The scattering length of the tail 1/r⁸ + 1/r¹² outside a hard core in the s wave, bounded by its Born series

In the continuum in three dimensions, H = −∇² + g v(r) (ħ = 1, mass ½), with v(r) = 1/r⁸ + 1/r¹² outside a hard core at r = 1, where the wavefunction vanishes. At zero energy and ℓ = 0 the radial function R approaches 1 − a/r. How tightly do N Born terms confine a at g = −37 and g = 1200, and what changes with ℓ = 1?

Bounds are rounded outwards (lower ones down, upper ones up), as is the limit on the eigenvalues x, but coefficients in formulas go to the nearest. Percentages, except shares of μ, come from the printed numbers.

Expand r R = Σ(−g)ⁿfₙ from the free solution f₀ = r − 1. Later orders are bounded and solve −fₙ₊₁″ = v fₙ with fₙ₊₁(1) = 0. Then a = 1 + m₀g − m₁g² + m₂g³ − …, with mₙ = fₙ₊₁(∞).

v f₀ = 1/r⁷ − 1/r⁸ + 1/r¹¹ − 1/r¹²
f₁ = 8/693 − 1/(30r⁵) + 1/(42r⁶) − 1/(90r⁹) + 1/(110r¹⁰)
m₀ = 8/693 ≈ 0.01154401
m₁ ≈ 0.0002080804, m₂ ≈ 4.360628×10⁻⁶, m₃ ≈ 9.345284×10⁻⁸, m₄ ≈ 2.011344×10⁻⁹, m₅ ≈ 4.332725×10⁻¹¹, m₆ ≈ 9.335045×10⁻¹³

These are moments of a positive measure μ on the eigenvalues x of the Birman–Schwinger kernel K = √v (−∇²)⁻¹ √v, and a − 1 = ∫ g dμ/(1 + gx). Here Tr K = 38/1155 ≈ 0.032900 and Tr K² = 12893/26206180 ≈ 0.00049198, which exceeds each x², so 0 < x < 1/45. For g > −45, Jensen's inequality for dμ shows that 1 + (8g/693)/(1 + 0.0180250g) is below a for repulsion and above it for attraction. For x dμ it gives a ≤ 1 + 8g/693 − 0.000208080g²/(1 + 0.0209565g). For (1 − 45x)dμ, whose mean is (m₁ − 45m₂)/(m₀ − 45m₁) ≈ 0.00543579, it gives a ≥ 1 + 0.00288645g/(1 + 0.00543579g) + 0.00865756g/(1 + g/45). With m₀m₂ − m₁² ≈ 7.0417×10⁻⁹, m₀m₃ − m₁m₂ ≈ 1.7146×10⁻¹⁰ and m₁m₃ − m₂² ≈ 4.3063×10⁻¹³, the two-point Gauss rule sharpens the first formula to 1 + (8g/693 + 0.0000730072g²)/(1 + 0.0243492g + 0.0000611544g²). Decimals are shown rounded, while these formulas, the Born sums and the bounds use unrounded ones. The tables use such rules for N moments, fixing nodes at the ends of the range as needed (Radau, Lobatto), and gaps are relative to a − 1 as found by direct integration.

At g = −37 the sector has no bound state, since 37 < 45:
N | Born sum | lower | upper | gap
1 | 0.5729 | −1.41 | 0.58 | 111%
2 | 0.2880 | −1.03 | −0.28 | 42%
3 | 0.06713 | −0.94 | −0.69 | 14%
4 | −0.1080 | −0.884 | −0.7898 | 5.2%
5 | −0.2475 | −0.815 | −0.79535 | 1.1%
6 | −0.3587 | −0.7970 | −0.7956681 | 0.074%
7 | −0.4473 | −0.795714 | −0.79567642 | 0.0021%
Direct integration (uncertified) gives −0.79567666, so the four-term sum misses by 38% and the Gauss rule by 0.33%.

At g = 1200 the series diverges, its radius being below m₀/m₁ ≈ 55.48:
N | Born sum | lower | upper | gap
1 | 14.85 | 1.50 | 14.9 | 1130%
2 | −284.8 | 1.61 | 4.03 | 203%
3 | 7250 | 1.83 | 3.40 | 132%
4 | −186500 | 2.00 | 3.04 | 87%
5 | 4818000 | 2.02 | 2.35 | 28%
6 | −1.246×10⁸ | 2.157 | 2.33 | 15%
7 | 3.220×10⁹ | 2.159 | 2.207 | 4.0%
Direct integration (uncertified) gives 2.191, so the upper bound has 82% of the slack at N = 4.

With ℓ = 1, R approaches r − a/r², r²R = Σ(−g)ⁿfₙ, f₀ = r³ − 1 and −fₙ₊₁″ + 2fₙ₊₁′/r = v fₙ with fₙ₊₁(1) = 0:
v f₀ = 1/r⁵ − 1/r⁸ + 1/r⁹ − 1/r¹²
f₁ = 536/12285 − 1/(18r³) + 1/(54r⁶) − 1/(70r⁷) + 1/(130r¹⁰)
m₀ = 536/12285 ≈ 0.04363044
m₁ ≈ 0.0004572174, m₂ ≈ 6.857243×10⁻⁶, m₃ ≈ 1.079851×10⁻⁷
Now Tr K = 46/1755 ≈ 0.026211 and Tr K² = 296503/1076776740 ≈ 0.00027536, so 0 < x < 1/60. For g > −60, 1 + 0.0195054g/(1 + 0.00282656g) + 0.0241251g/(1 + g/60) ≤ a ≤ 1 + 536g/12285 − 0.000457217g²/(1 + 0.0149978g). At g = −37 that is −2.135 ≤ a ≤ −2.020, around the integrated −2.0806, a gap of 3.7% instead of 14%. The Gauss rule 1 + (536g/12285 + 0.000305731g²)/(1 + 0.0174866g + 0.0000260812g²) gives a ≤ −2.0763. Numerically, the largest x is 1/62.68 instead of 1/46.41, and its share of μ 61% instead of 81%.